Weighted Anderson clusters for the spin-(½, 3/2) Heisenberg comb on a J₁–J₂ backbone

Each cell n ∈ ℤ has spins aₙ and bₙ of lengths ½ and 3/2 (ħ = 1), and

H = Σₙ [aₙ·aₙ₊₁ + 1.5 (aₙ·bₙ + aₙ·aₙ₊₂)].

Bound the ground-state energy per cell, e, by sharing each coupling among its copies in a finite cluster, equally and then optimally.

Gaps come from the printed, rounded bounds.

If the translates of K add up to H, then e is at least K's lowest level. All bounds are verified and rounded outwards. On the consecutive sites a₁, b₁, a₂, b₂, a₃ (written a₁…a₃), equal shares give

K = (1/2) (a₁·a₂ + a₂·a₃) + (3/4) (a₁·b₁ + a₂·b₂) + (3/2) a₁·a₃.

The sectors of K begin at −2.410 for total spin ½ (6 multiplets), −2.424 for 3/2 (8), −2.440 for 5/2 (7), −0.919 for 7/2 (4) and 1.75 for 9/2 (1). So e ≥ −2.440.

The lowest multiplet has ⟨a₁·a₂⟩ = 0.07 and ⟨a₂·a₃⟩ = −0.14; ⟨a₁·b₁⟩ = −0.90 and ⟨a₂·b₂⟩ = −1.24. To first order, moving part of a positive coupling to a copy with a higher mean raises the level. Optimizing and rounding gives

K = 0.65 a₁·a₂ + 0.35 a₂·a₃ + 1.5 a₁·b₁ + 1.5 a₁·a₃.

The sectors of K begin at −2.291 for total spin ½, −2.291 for 3/2, −2.291 for 5/2, −2.291 for 7/2 and 1.75 for 9/2. So e ≥ −2.291. These shares leave b₂ out altogether. This cluster's −2.281 in the table below uses the shares before rounding.

Matrix-product states of bond dimension χ give e ≤ −2.026 (χ = 2), −2.086 (χ = 4), −2.102 (χ = 8), −2.115 (χ = 16), −2.120 (χ = 32) and −2.122 (χ = 48). For 6 of the 9 clusters tried, picked by their results, the table has the lower bound with equal shares, that level's total spin, and the bound with optimized shares. A gap is the distance to −2.122 as a fraction of |e| ≈ 2.122.

cluster | spins | states | equal shares | total spin | gap | optimized | gap | time
a₁…a₃ | 5 | 128 | −2.440 | 5/2 | 15% | −2.281 | 7.5% | 0.03 s
a₁…b₃ | 6 | 512 | −2.355 | 1 | 11% | −2.274 | 7.2% | 0.04 s
a₁…a₄ | 7 | 1024 | −2.320 | 3/2 | 9.3% | −2.266 | 6.8% | 0.1 s
a₁…b₄ | 8 | 4096 | −2.285 | 0 | 7.7% | −2.266 | 6.8% | 2 s
a₁…a₅ | 9 | 8192 | −2.245 | ½ | 5.8% | −2.191 | 3.3% | 1 s
b₁…b₅ | 9 | 16384 | −2.285 | 3/2 | 7.7% | −2.266 | 6.8% | 2 s

So −2.191 ≤ e ≤ −2.122. The lower bound comes from the row a₁…a₅, whose shares are listed below. The cluster b₁…b₅, which cuts a₁·a₂, a₁·b₁, a₀·a₂, a₁·a₃ on the left and a₅·a₆, a₄·a₆, a₅·a₇ on the right, leaves an optimized gap of 0.144, which is 2.1 times the 0.069 of a₁…a₅, which cuts a₀·a₁, a₋₁·a₁, a₀·a₂ on the left and a₅·a₆, a₅·b₅, a₄·a₆, a₅·a₇ on the right. On a₁…a₄ optimizing gains 0.054. With the rest kept equal, reweighting aₙ·aₙ₊₁ alone recovers 62% of the unrounded gain; aₙ·bₙ and aₙ·aₙ₊₂ alone, 37% (separate gains need not add up).

On a₁…a₅, the rounded shares below, listed from left to right, prove e ≥ −2.191. At the optimum, some state of the lowest level gives all copies of a term one mean. The means are uncertified.

term | copies' means at equal shares | new shares | common mean at the optimum | trial state
aₙ·aₙ₊₁ | −0.01, −0.08, 0.05, −0.15 | 0.19, 0.31, 0.36, 0.14 | −0.054 | −0.038
aₙ·bₙ | −1.20, −1.19, −1.05, −1.18 | 0.13, 0.05, 1.23, 0.09 | −1.176 | −1.183
aₙ·aₙ₊₂ | −0.26, −0.28, −0.39 | 0.74, 0.11, 0.65 | −0.249 | −0.207

With coupling J on aₙ·bₙ and aₙ·aₙ₊₂, the cluster a₁…a₃ has these rounded best shares. The upper bounds use χ ≤ 16.

J | equal-share bound | shares of aₙ·aₙ₊₁ | aₙ·bₙ | e ≥ | e ≤
0.375 | −0.711 | 0.55, 0.45 | 0.1, 0.275 | −0.696 | −0.656
0.75 | −1.247 | 0.65, 0.35 | 0.7, 0.05 | −1.199 | −1.094
2.25 | −3.645 | 0.6, 0.4 | 2.2, 0.05 | −3.405 | −3.158
3 | −4.853 | 0.6, 0.4 | 3, 0 | −4.526 | −4.205